Certified bond orders and spin densities of a 2×4 ladder in the attractive Hubbard model

The eight sites have one orbital each, and the 10 bonds are 1–2–3–4, 5–6–7–8, 1–5, 2–6, 3–7 and 4–8. The Hamiltonian is H = −t Σ hᵢⱼ + U Σ nᵢ↑nᵢ↓, where hᵢⱼ = Σσ (c†ᵢσ cⱼσ + h.c.) hops along a bond. Here t = 1 and U = −4, so energies are in units of t.

Consider the lowest state of this finite lattice model with seven electrons and total spin S = Sᶻ = 1/2, or the equal mixture if there are several. We bound its expectation values of 11 local operators X, such as h₂₃, Sᶻ₁, n₁↑n₁↓ and S₂·S₃. A bond's order is ⟨hᵢⱼ⟩/2.

Bounds are rounded outwards (lower ones down, upper ones up, after a tiny safety margin that can shift even round values). Ratios and percentages come from the printed numbers.

The one-electron levels are ±2.618, ±1.618, ±0.618 and ±0.382, so seven free electrons leave an open shell, with one in the orbital at −0.382. Site by site, the frontier orbital is (0.43, −0.26, −0.26, 0.43, 0.43, −0.26, −0.26, 0.43) at −0.382. A Lanczos vector of spin 1/2 over 3920 determinants shows that the lowest doublet has ⟨H⟩ ≤ −17.9724, against −16.9516 for the best determinant found, a correlation energy of 1.0208. So that doublet's ⟨X⟩ lies between the least and greatest values over all moments that obey its ceiling on ⟨H⟩, make ⟨A†B⟩ a positive semidefinite matrix, and have ⟨A†Z⟩ = 0 for Z = Σnᵢ − 7 and the total Sᶻ − 1/2 and S⁺. They are also invariant under the four permutations of the sites that preserve H. A and B run over 1, cᵢσ, nᵢ, nᵢ↑nᵢ↓, cᵢ↑cᵢ↓ and the spins Sᵢ and the families below, together with adjoints, spin-rotated images and i ↔ j.

level | added | moments | ⟨H⟩ ≥ | room under the ceiling | room/correlation energy | seconds for all X
1 | nᵢ↓cᵢ↑ on the 8 sites | 166 | −19.2016 | 1.2292 | 120% | 1.2
2 | c†ⱼ↓cᵢ↑cᵢ↓ on the 10 bonds; nᵢcⱼ↑ on the 10 bonds | 700 | −18.5895 | 0.6171 | 60% | 8.6
3 | c†ᵢσ cⱼσ′ and cᵢσ cⱼσ′ on the 10 bonds; c†ₖ↓cᵢ↑cᵢ↓ on the 10 pairs i, k two bonds apart; nᵢcₖ↑ on the 10 pairs i, k two bonds apart | 1738 | −18.4039 | 0.4315 | 42% | 89
4 | stationarity conditions, ⟨[H, A†B]⟩ = 0, true of any eigenstate, for A and B of the form cᵢ↑ or nᵢ↓cᵢ↑ | 1762 | −18.4005 | 0.4281 | 42% | 120

Each end of each interval on ⟨X⟩ has its own verified certificate.

X | free electrons | level 1 | level 2 | level 3 | level 4 | symmetry-averaged trial state
h₁₂ | 1.118 | [0.17, 1.53] | [0.39, 1.35] | [0.468, 1.273] | [0.491, 1.208] | 0.907
h₁₅ | 1.085 | [−0.14, 1.77] | [0.17, 1.58] | [0.253, 1.484] | [0.340, 1.356] | 0.910
h₂₃ | 1.309 | [−0.14, 1.67] | [0.30, 1.50] | [0.476, 1.452] | [0.535, 1.330] | 1.056
h₂₆ | 0.415 | [−0.31, 1.56] | [−0.06, 1.29] | [0.032, 1.138] | [0.122, 1.046] | 0.441
h₂₃ − h₂₆ | 0.894 | [−1.40, 1.63] | [−0.82, 1.33] | [−0.550, 1.242] | [−0.406, 1.070] | 0.615
Sᶻ₁ | 0.090 | [−0.05, 0.17] | [−0.019, 0.142] | [−0.008, 0.129] | [0.014, 0.106] | 0.071
Sᶻ₂ | 0.035 | [−0.05, 0.18] | [−0.017, 0.144] | [−0.004, 0.133] | [0.019, 0.111] | 0.054
n₁↑n₁↓ | 0.160 | [0.07, 0.61] | [0.12, 0.52] | [0.145, 0.474] | [0.169, 0.444] | 0.260
n₂↑n₂↓ | 0.215 | [0.08, 0.62] | [0.13, 0.52] | [0.160, 0.485] | [0.178, 0.452] | 0.336
S₂·S₃ | −0.159 | [−0.30, 0.30] | [−0.27, 0.27] | [−0.181, 0.063] | [−0.153, 0.047] | −0.060
S₂·S₆ | −0.014 | [−0.30, 0.30] | [−0.27, 0.27] | [−0.140, 0.095] | [−0.121, 0.089] | −0.015

Level 4 proves that the interaction raises ⟨n₁↑n₁↓⟩ and that the interaction raises ⟨S₂·S₃⟩. No level proves that ⟨h₂₃⟩ > ⟨h₂₆⟩, as in the trial state. Subtracting level 4's intervals of h₂₃ and h₂₆ would give [−0.511, 1.208], 1.16 times as wide as bounding the difference itself. Stationarity narrows the intervals by 11% for S₂·S₆ up to 33% for Sᶻ₂.

A worse trial state raises the ceiling. At level 3 the interval for h₂₆ then grows like this:

ceiling raised by | room | interval | width/√room
0 | 0.4315 | [0.032, 1.138] | 1.7
0.4 | 0.8315 | [−0.179, 1.357] | 1.7
1 | 1.4315 | [−0.425, 1.592] | 1.7
6 | 6.4315 | [−1.512, 2.001] | 1.4

From the first row to the third, the width goes as the room to the power 0.50, near the ½ expected if the least energy at fixed ⟨X⟩ is quadratic in ⟨X⟩.